The monomer–dimer gas on the Shastry–Sutherland lattice with two types of bond

The infinite Shastry–Sutherland lattice has sites A, B, C and D in each cell (r₁,r₂). With a bare letter meaning cell 0, the bonds of type 1 are the translates of A–B, A–B(−1,0), A–C, A–C(0,−1), A–D(−1,−1), B–D, B–D(0,−1), C–D and C–D(−1,0); those of type 2 are the translates of B–C. Dimers cover bonds, no two sharing a site, with activity z on type 1 and 2z on type 2, where z = 1/4. Bound the pressure p = lim (ln Z)/N per site.

Bounds are rounded outwards (lower ones down, upper ones up). Gaps and percentages come from the printed numbers.

By Heilmann–Lieb the matching polynomial's roots are real, with squares x ≤ 4×5 = 20, as a path continues along bonds of total weight at most 5. So p is the mean of g(x) = ½ ln(1 + (1/4)x), whose derivatives alternate in sign. By Godsil, ⟨xᵏ⟩ counts closed walks of length 2k on the tree of self-avoiding paths, each outward step weighted by its activity over z.

From A or D, the paths of 1, 2, … steps weigh 5, 24, 92, 364, 1444, and the closed walks of 2, 4, … steps 5, 5² + 4×5 + 4 = 49, 5³ + 2×5×24 + 4×5² + 4² + 92 = 573, then 7253 and 96089.
From B or C, the paths of 1, 2, … steps weigh 6, 24, 98, 394, 1512, and the closed walks of 2, 4, … steps 6, 6² + 4×4 + 2×4 = 60, 6³ + 2×6×24 + 4×4² + 2×4² + 98 = 698, then 8772 and 115562.
With four rings of 3 bonds per cell, of total weight 6, the mean first departs from that on the tree of all non-reversing paths at k = 3: 1289/2 − 6×6/4 = 1271/2.

For k = 0, 1, …, the moments mₖ = ⟨xᵏ⟩ begin 1, 11/2, 109/2, 1271/2, 16025/2, 211651/2, 2882833/2, 40134203/2. The means of (20 − x)xᵏ begin 29/2, 111/2, 909/2, 9395/2, 108849/2, 1350187/2.

A Gauss, Radau or Lobatto rule replaces the spectrum by a few weighted nodes with the same moments up to order K, fixing none, one or both ends of x's range as nodes. The others are the roots of a polynomial that is orthogonal under the weight which vanishes at those ends. The rule integrates a Hermite interpolant of g, whose remainder has one sign, so rules with a node at 0 give lower bounds and the others upper bounds.
K = 1: Lobatto gives (29/40) g(0) + (11/40) g(20), so p ≥ 0.246.
   Gauss gives g(11/2), so p ≤ 0.433.
K = 2: Radau gives (97/218) g(0) + (121/218) g(109/11), so p ≥ 0.345.
   Radau gives (841/938) g(111/29) + (97/938) g(20) ≈ 0.301 + 0.093, so p ≤ 0.394.
K = 3: Lobatto gives (39/101) g(0) + 0.5738 g(303/37) + (35/874) g(20) ≈ 0 + 0.3197 + 0.0359, so p ≥ 0.355.
   Gauss, from the roots of 97x² − 1343x + 2100, gives 0.6388 g(1.797) + 0.3612 g(12.05) ≈ 0.119 + 0.251, so p ≤ 0.370.
K = 4: Radau, from the roots of 525x² − 9434x + 32821, gives 0.29087 g(0) + 0.45667 g(4.7175) + 0.252464 g(13.2521) ≈ 0 + 0.17788 + 0.18451, so p ≥ 0.3623.
   Radau, from the roots of 3510x² − 42889x + 54141, gives 0.58077 g(1.4296) + 0.403328 g(10.7895) + 0.015901 g(20) ≈ 0.08873 + 0.26370 + 0.01425, so p ≤ 0.3667.
K = 5: Lobatto, from the roots of 54141x² − 885546x + 2669429, gives 0.2653 g(0) + 0.43362 g(3.986) + 0.29480 g(12.37) + 0.0062450 g(20) ≈ 0 + 0.1499 + 0.2077 + 0.0056, so p ≥ 0.3632.
   Gauss, from the roots of 19093x³ − 419418x² + 2250381x − 1652416, gives 0.4636 g(0.8697) + 0.3501 g(7.120) + 0.1863 g(13.98) ≈ 0.0456 + 0.1790 + 0.1400, so p ≤ 0.3646.
K = 6: Radau, from the roots of 413104x³ − 10682079x² + 77573998x − 136239543, gives 0.2145 g(0) + 0.36062 g(2.5835) + 0.2798 g(8.849) + 0.14504 g(14.425) ≈ 0 + 0.08984 + 0.16326 + 0.11077, so p ≥ 0.36387.
   Radau, from the roots of 7083001x³ − 144846576x² + 703520062x − 447240817, gives 0.4333 g(0.7462) + 0.3432 g(6.325) + 0.221148 g(13.3784) + 0.002367 g(20) ≈ 0.03706 + 0.16272 + 0.16243 + 0.00212, so p ≤ 0.36433.

Gaps are relative to the last row's midpoint, p ≈ 0.364, and some odd K are skipped.
K | p ≥ | p ≤ | gap/p
6 | 0.36387 | 0.36433 | 0.13%
7 | 0.36396 | 0.36412 | 0.044%
8 | 0.364032 | 0.364084 | 0.014%
10 | 0.3640497 | 0.3640558 | 0.0017%
12 | 0.36405183 | 0.36405256 | 0.00020%
These rules and 12 exact moments took 0.9 s. The Mayer series begins 11/16 − 109/128 + 1271/768 − 16025/4096 ≈ −2.421, with growing terms. At K = 8, knowing only x ≤ 40 gives p ≤ 0.364097, and having no ceiling p ≤ 0.364111, which multiply the gap by 1.3 and 1.5.

The covered share of the sites is ρ = ⟨zx/(1 + zx)⟩. Its derivatives in x alternate too, and the rules without the top node are Padé approximants. These are the first few.
ρ ≤ 11z/(2 + 11z) ≤ 0.5790
ρ ≥ 121z/(22 + 218z) ≥ 0.3954
ρ ≤ (1067z + 4200z²)/(194 + 2686z + 4200z²) ≤ 0.4692
ρ ≥ (5775z + 46549z²)/(1050 + 18868z + 65642z²) ≥ 0.4410
ρ ≤ (210023z + 2532461z² + 3304832z³)/(38186 + 838836z + 4500762z² + 3304832z³) ≤ 0.4519
K = 12 gives 0.4488917 ≤ ρ ≤ 0.4489003. The Bethe approximation, which ignores rings, gives p ≈ 0.3651, and that lies 0.29% of p above the upper bound.